Building Bazley's bound for ¹Σg⁺, ³Σu⁺ and ¹Σu⁺ in BeH₂⁴⁺ (line, R = 1.25 bohr)

Two electrons move in the continuum around fixed nuclei: H(1), Be and H(2) lie on a line in that order, with spacing R, where R = 1.25. In atomic units Ĥ = h₁ + h₂ + 1/r₁₂, with h = −∇²/2 − 1/r_H(1) − 4/r_Be − 1/r_H(2). Energies omit the nuclear repulsion, 2·4/1.25 + 1/2.5 = 6.8. The point group is D∞h, of whose rotations about the z axis only multiples of 45° are used to sort the states. In each of the sectors ¹Σg⁺ (totally symmetric), ³Σu⁺ (transforming like z) and ¹Σu⁺, the levels are E₀ ≤ E₁ ≤ …, with each multiplet counted once. Which configurations carry the lower bound on E₀?

Bounds are rounded outwards (lower ones down, upper ones up). Gaps and percentages come from the printed numbers.

The states of h below −0.91 are counted by the eigenvalues above 1 of its Birman–Schwinger kernel. Expanding that in 1950 Sturmians, with a bound on the rest, shows that eigenvalue number 31 is at most 0.933, so there are only 30: 6×σg + 4×σu + 4×πu + 2×πg + 2×δg + δu + φu. Gaussian orbitals |i⟩ approximate those, and 3×σg + 2×πu + 2×σu + πg + δg more, marked °, allow for correlation. Bounds on their residuals prove h ≥ Σ eᵢ|i⟩⟨i| − 0.91(1 − P), where P projects on all 43. These are the main ones used below, with their radius about the centre of charge, their mean inverse distance from each kind of centre (which shows where they sit) and their e:

orbital | √⟨r²⟩ | ⟨1/r_H(1)⟩ | ⟨1/r_Be⟩ | e
1σg | 0.433 | 0.80 | 4.00 | −9.603
1σu | 1.21 | 1.03 | 1.06 | −3.899
2σg | 1.42 | 0.89 | 1.12 | −3.519
3σg | 1.8 | 0.75 | 0.70 | −2.205
2σu | 2.5 | 0.56 | 0.63 | −1.844
4σg | 2.9 | 0.44 | 0.57 | −1.675
3σu | 2.9 | 0.51 | 0.44 | −1.246
4σu | 4.3 | 0.32 | 0.35 | −1.053
6σg | 4.8 | 0.27 | 0.33 | −0.983
5σu° | 1.7 | 1.63 | 0.93 | −0.235
6σu° | 2.0 | 0.73 | 1.72 | −0.022
8σg° | 2.2 | 0.75 | 1.74 | 0.035
9σg° | 0.93 | 1.16 | 3.94 | 3.514

Without repulsion a configuration has its bare energy, the sum of its e. A state with an electron outside P is only known to lie above −9.603 − 0.91 = −10.513, a ceiling on every bound from these orbitals. Bazley's projection restores part of the repulsion: by Cauchy–Schwarz, 1/r₁₂ is at least the operator that is (Q r₁₂ Q)⁻¹ on a set Q of configurations and 0 elsewhere, so that replacement lowers every level. A bound is set either by an eigenvalue of the matrix inside Q or by something left outside. Q starts from the lowest configuration. Each later step adds the lowest one outside if that holds the bound down, and otherwise the one that gains most at that step. The first few give a certificate: with their bare energies D on a diagonal and a rounded matrix M ≥ Q r₁₂ Q, completing squares in D + M⁻¹ − x leaves as many negative ones as there are eigenvalues below x. That is done with the exact M⁻¹ and shown rounded, without terms under 0.0005, and rounding M and x can leave it a little below the table's row for the same configurations. The conclusions use each table's last row, and not these short certificates.

¹Σg⁺ has 9·10/2 (σg⊗σg) + 6·7/2 (σu⊗σu) + 6·7/2 (πu⊗πu) + 3·4/2 (πg⊗πg) + 3·4/2 (δg⊗δg) + 1·2/2 (δu⊗δu) + 1·2/2 (φu⊗φu) = 101 configurations. From above, 128 correlated Gaussians give −16.8606, which leaves 2.3454 to recover from bare (1σg)².

added to Q | its bare energy | bound set by | E₀ ≥ | recovered
(1σg)² | −9.603 − 9.603 = −19.206 | Q's matrix | −17.379 | 77.9%
1σg 2σg | −9.603 − 3.519 = −13.122 | Q's matrix | −17.317 | 80.5%
1σg 9σg° | −9.603 + 3.514 = −6.089 | Q's matrix | −17.291 | 81.6%
1σg 8σg° | −9.603 + 0.035 = −9.568 | Q's matrix | −17.256 | 83.1%
1σg 4σg | −9.603 − 1.675 = −11.278 | Q's matrix | −17.221 | 84.6%
1σg 6σg | −9.603 − 0.983 = −10.586 | Q's matrix | −17.182 | 86.3%
1σg 3σg | −9.603 − 2.205 = −11.808 | Q's matrix | −17.173 | 86.7%
all 101 |  | Q's matrix | −17.046 | 92.1%

For the first three, with x = −17.298:

rows of M | rows of M⁻¹, to four decimals | diagonal of D + M⁻¹ − x
0.549  −0.170  −0.071 | 1.9250  0.2537  0.1928 | 0.0170
−0.170  1.372  −0.108 | 0.2537  0.7697  0.1188 | 4.9457
−0.071  −0.108  0.851 | 0.1928  0.1188  1.2063 | 12.4153

The quadratic form is about 12.415(v₃ + 0.016v₁ + 0.010v₂)² + 4.945(v₂ + 0.051v₁)² + 0.0012v₁². Outside Q nothing is below 1σg 3σg at −11.808, so E₀ ≥ −17.298, against the table's −17.291.

³Σu⁺ has 9·6 (σg⊗σu) + 6·3 (πu⊗πg) + 3·1 (δg⊗δu) = 75 configurations. From above, 128 correlated Gaussians give −12.5899, which leaves 0.9121 to recover from bare 1σg 1σu.

added to Q | its bare energy | bound set by | E₀ ≥ | recovered
1σg 1σu | −9.603 − 3.899 = −13.502 | Q's matrix | −12.693 | 88.7%
1σg 2σu | −9.603 − 1.844 = −11.447 | Q's matrix | −12.668 | 91.4%
1σg 6σu° | −9.603 − 0.022 = −9.625 | Q's matrix | −12.659 | 92.4%
1σg 4σu | −9.603 − 1.053 = −10.656 | Q's matrix | −12.647 | 93.7%
1σu 2σg | −3.899 − 3.519 = −7.418 | Q's matrix | −12.638 | 94.7%
2σg 6σu° | −3.519 − 0.022 = −3.541 | Q's matrix | −12.634 | 95.2%
2σg 2σu | −3.519 − 1.844 = −5.363 | Q's matrix | −12.630 | 95.6%
all 75 |  | Q's matrix | −12.603 | 98.6%

For the first three, with x = −12.661:

rows of M | rows of M⁻¹, to four decimals | diagonal of D + M⁻¹ − x
1.237  −0.338  −0.116 | 0.8559  0.1397  0.0989 | 0.0149
−0.338  2.315  −0.346 | 0.1397  0.4703  0.1198 | 1.6843
−0.116  −0.346  1.493 | 0.0989  0.1198  0.7052 | 3.7412

The quadratic form is about 3.741(v₃ + 0.026v₁ + 0.032v₂)² + 1.680(v₂ + 0.081v₁)² + 0.0011v₁². Outside Q nothing is below 1σg 3σu at −10.849, so E₀ ≥ −12.661, against the table's −12.659.

¹Σu⁺ has 9·6 (σg⊗σu) + 6·3 (πu⊗πg) + 3·1 (δg⊗δu) = 75 configurations. From above, 128 correlated Gaussians give −12.4894, which leaves 1.0126 to recover from bare 1σg 1σu.

added to Q | its bare energy | bound set by | E₀ ≥ | recovered
1σg 1σu | −9.603 − 3.899 = −13.502 | Q's matrix | −12.637 | 85.4%
1σg 2σu | −9.603 − 1.844 = −11.447 | Q's matrix | −12.602 | 88.9%
1σg 6σu° | −9.603 − 0.022 = −9.625 | Q's matrix | −12.578 | 91.3%
1σg 4σu | −9.603 − 1.053 = −10.656 | Q's matrix | −12.553 | 93.7%
1σg 5σu° | −9.603 − 0.235 = −9.838 | Q's matrix | −12.549 | 94.1%
1σg 3σu | −9.603 − 1.246 = −10.849 | Q's matrix | −12.546 | 94.4%
1σu 3σg | −3.899 − 2.205 = −6.104 | Q's matrix | −12.543 | 94.7%
all 75 |  | Q's matrix | −12.517 | 97.3%

For the first three, with x = −12.58:

rows of M | rows of M⁻¹, to four decimals | diagonal of D + M⁻¹ − x
1.157  −0.380  −0.176 | 0.9503  0.1850  0.1657 | 0.0283
−0.380  2.292  −0.380 | 0.1850  0.4924  0.1532 | 1.6254
−0.176  −0.380  1.434 | 0.1657  0.1532  0.7583 | 3.7133

The quadratic form is about 3.713(v₃ + 0.045v₁ + 0.041v₂)² + 1.619(v₂ + 0.110v₁)² + 0.0013v₁². Outside Q nothing is below 1σg 3σu at −10.849, so E₀ ≥ −12.58, against the table's −12.578.

Taking out of the full Q every configuration with an orbital of one symmetry lowers the bounds by:

orbitals | ¹Σg⁺ | ³Σu⁺ | ¹Σu⁺
σg | 2.160 (to bare (1σg)²) | 0.899 (to bare 1σg 1σu) | 0.985 (to bare 1σg 1σu)
σu | 0.026 | 0.899 (to bare 1σg 1σu) | 0.985 (to bare 1σg 1σu)
πu | 0.063 | 0.008 | 0.014
πg | 0.001 | 0.008 | 0.014
δg | 0.001 | under 0.001 | under 0.001
δu | under 0.001 | under 0.001 | under 0.001
φu | under 0.001 | unused | unused

The full bounds took 26 s. In the vector that attains each (uncertified), the slack comes from the projected repulsion and from replacing h by e. Those two parts reach from the unrounded bound up to that vector's own true energy, and so need not add up to the gap to the Gaussians' upper bound. That gap is also given relative to the ionization energy (the ion's ground energy, from a separate trial function, less this level's upper bound: −9.602 + 16.860 = 7.258 for ¹Σg⁺, −9.602 + 12.589 = 2.987 for ³Σu⁺, −9.602 + 12.489 = 2.887 for ¹Σu⁺).

sector | leading weights | true − projected repulsion | ⟨h₁ + h₂⟩ − bare | gap
¹Σg⁺ | (1σg)² 0.988, 1σg 2σg 0.0069, 1σg 8σg° 0.0012 | 2.2601 − 2.0714 = 0.1887 | 0.0135 | 0.1854 (2.6%)
³Σu⁺ | 1σg 1σu 0.984, 1σg 2σu 0.012, 1σg 6σu° 0.0015 | 0.8693 − 0.8603 = 0.0090 | 0.0078 | 0.0131 (0.44%)
¹Σu⁺ | 1σg 1σu 0.970, 1σg 2σu 0.022, 1σg 6σu° 0.0036 | 0.9342 − 0.9136 = 0.0206 | 0.0143 | 0.0276 (0.96%)